The order of the low levels of B₂⁸⁺ at R = 1.25 bohr

Two electrons move in the continuum around fixed nuclei: B(1) and B(2) are a distance R apart, where R = 1.25. In atomic units Ĥ = h₁ + h₂ + 1/r₁₂, with h = −∇²/2 − 5/r_B(1) − 5/r_B(2). Energies omit the nuclear repulsion, 25/1.25 = 20. The point group is D∞h, of whose rotations about the z axis only multiples of 45° are used to sort the states. Levels are numbered 1¹Σg⁺, 2¹Σg⁺, … in each sector. How much of their order can be proved?

Bounds are rounded outwards (lower ones down, upper ones up). Gaps come from the printed numbers.

The states of h below −2.53 are counted by the eigenvalues above 1 of its Birman–Schwinger kernel. Expanding that in 1300 Sturmians, with a bound on the rest, shows that eigenvalue number 28 is at most 0.972, so there are only 27: 5×σg + 4×σu + 3×πu + 2×πg + 2×δg + δu + φu. Gaussian orbitals |i⟩ approximate those, and πu + 2×σg + 2×σu + πg more allow for correlation. Bounds on their residuals prove h ≥ Σ eᵢ|i⟩⟨i| − 2.53(1 − P), where P projects on all 35. These are the main ones used below, with their radius about the centre of charge and their e:

orbital | √⟨r²⟩ | e
1σg | 0.683 | −16.753
1σu | 0.707 | −16.319
2σg | 0.765 | −7.808
1πu | 0.965 | −7.290
3σg | 1.4 | −6.093
1πg | 1.2 | −5.668
2σu | 1.5 | −5.636

Without repulsion a configuration has its bare energy, the sum of its e. A state with an electron outside P is only known to lie above −16.753 − 2.53 = −19.283, a ceiling on every bound from these orbitals. Bazley's projection restores part of the repulsion: by Cauchy–Schwarz, 1/r₁₂ is at least the operator that is (Q r₁₂ Q)⁻¹ on a set Q of configurations and 0 elsewhere, so that replacement lowers every level. Here Q holds all 1225 products, and the true Ĥ in the same space gives upper bounds (15 s). Each gap is relative to the level's distance below the one-electron ion at −16.748.

level | leading configuration (uncertified) | its bare energy | lower | upper | gap
1¹Σg⁺ | (1σg)² 69% | −16.753 − 16.753 = −33.506 | −32.349 | −32.325 | 0.15%
1³Σu⁺ | 1σg 1σu over 99% | −16.753 − 16.319 = −33.072 | −32.248 | −32.234 | 0.090%
1¹Σu⁺ | 1σg 1σu 98% | −16.753 − 16.319 = −33.072 | −30.403 | −30.090 | 2.3%
2¹Σg⁺ | (1σu)² 68% | −16.319 − 16.319 = −32.638 | −30.293 | −29.990 | 2.3%
1³Σg⁺ | 1σg 2σg 99% | −16.753 − 7.808 = −24.561 | −23.411 | −23.373 | 0.57%
3¹Σg⁺ | 1σg 2σg 97% | −16.753 − 7.808 = −24.561 | −23.205 | −23.075 | 2.1%
1³Πu | 1σg 1πu 98% | −16.753 − 7.290 = −24.043 | −23.070 | −23.042 | 0.44%
1¹Πu | 1σg 1πu 96% | −16.753 − 7.290 = −24.043 | −22.994 | −22.944 | 0.81%
2³Σu⁺ | 1σu 2σg 99% | −16.319 − 7.808 = −24.127 | −22.990 | −22.950 | 0.64%
2¹Σu⁺ | 1σu 2σg 97% | −16.319 − 7.808 = −24.127 | −22.800 | −22.684 | 2.0%
1³Πg | 1σu 1πu 95% | −16.319 − 7.290 = −23.609 | −22.643 | −22.615 | 0.48%
1¹Πg | 1σu 1πu 92% | −16.319 − 7.290 = −23.609 | −22.627 | −22.591 | 0.62%
2³Σg⁺ | 1σg 3σg 92% | −16.753 − 6.093 = −22.846 | −22.087 | −22.070 | 0.32%
4¹Σg⁺ | 1σg 3σg 88% | −16.753 − 6.093 = −22.846 | −22.038 | −22.009 | 0.55%
3¹Σu⁺ | 1σu 3σg 50% | −16.319 − 6.093 = −22.412 | −21.831 | −21.819 | 0.24%
3³Σu⁺ | 1σg 2σu 51% | −16.753 − 5.636 = −22.389 | −21.814 | −21.800 | 0.28%
2³Πg | 1σg 1πg 94% | −16.753 − 5.668 = −22.421 | −21.466 | −21.415 | 1.1%
2¹Πg | 1σg 1πg 90% | −16.753 − 5.668 = −22.421 | −21.385 | −21.288 | 2.1%
4³Σu⁺ | 1σu 3σg 50% | −16.319 − 6.093 = −22.412 | −21.359 | −21.325 | 0.74%
4¹Σu⁺ | 1σg 2σu 48% | −16.753 − 5.636 = −22.389 | −21.234 | −21.144 | 2.0%
3³Σg⁺ | 1σu 2σu 91% | −16.319 − 5.636 = −21.955 | −21.104 | −21.074 | 0.69%
2³Πu | 1σu 1πg 96% | −16.319 − 5.668 = −21.987 | −21.060 | −21.010 | 1.2%

The same calculation puts every other level at −21.007 or above, so exactly 8·1 + 3·2 + 7·3 + 4·6 = 59 states lie lower, counting each level's spin and spatial degeneracy. The proved order is 1¹Σg⁺ < 1³Σu⁺ < {1¹Σu⁺, 2¹Σg⁺} < 1³Σg⁺ < 3¹Σg⁺ < 1³Πu < {1¹Πu, 2³Σu⁺} < 2¹Σu⁺ < {1³Πg, 1¹Πg} < 2³Σg⁺ < 4¹Σg⁺ < 3¹Σu⁺ < 3³Σu⁺ < 2³Πg < {2¹Πg, 4³Σu⁺} < 4¹Σu⁺ < 3³Σg⁺ < 2³Πu, with overlapping enclosures in braces. Repulsion puts 1¹Πu below 2¹Σu⁺, although 1σg 1πu starts 0.084 above 1σu 2σg.

Separate Temple–Lehmann bounds with correlated Gaussians narrow 1¹Σg⁺ to [−32.326423, −32.326404], 1³Σu⁺ to [−32.23473862, −32.23472996], 1¹Σu⁺ to [−30.1061326, −30.1061028] and 2¹Σg⁺ to [−30.005493, −30.005469]. That sharpens the order to 1¹Σg⁺ < 1³Σu⁺ < 1¹Σu⁺ < 2¹Σg⁺ < 1³Σg⁺ < 3¹Σg⁺ < 1³Πu < {1¹Πu, 2³Σu⁺} < 2¹Σu⁺ < {1³Πg, 1¹Πg} < 2³Σg⁺ < 4¹Σg⁺ < 3¹Σu⁺ < 3³Σu⁺ < 2³Πg < {2¹Πg, 4³Σu⁺} < 4¹Σu⁺ < 3³Σg⁺ < 2³Πu.

Where one configuration makes up at least half of both a triplet and a singlet of the same symmetry, the best of these enclosures test Hund's rule. The means are those of the pure configuration in each spin:

configuration | levels | ⟨r₁₂⟩ | ⟨1/r₁₂⟩ | singlet − triplet | lower level
1σg 1σu | 1³Σu⁺, 1¹Σu⁺ | 1.27, 0.439 | 0.831, 3.11 | [2.12859736, 2.12863582] | triplet
1σg 2σg | 1³Σg⁺, 3¹Σg⁺ | 0.962, 0.920 | 1.21, 1.54 | [0.168, 0.336] | triplet
1σg 1πu | 1³Πu, 1¹Πu | 1.13, 1.07 | 1.05, 1.19 | [0.048, 0.126] | triplet
1σu 2σg | 2³Σu⁺, 2¹Σu⁺ | 1.00, 0.911 | 1.20, 1.50 | [0.150, 0.306] | triplet
1σu 1πu | 1³Πg, 1¹Πg | 1.12, 1.11 | 1.06, 1.15 | [−0.012, 0.052] | undecided
1σg 3σg | 2³Σg⁺, 4¹Σg⁺ | 1.42, 1.40 | 0.853, 0.979 | [0.032, 0.078] | triplet
1σg 1πg | 2³Πg, 2¹Πg | 1.26, 1.24 | 0.988, 1.10 | [0.030, 0.178] | triplet
1σu 3σg | 4³Σu⁺, 3¹Σu⁺ | 1.43, 1.41 | 0.869, 0.966 | [−0.506, −0.460] | singlet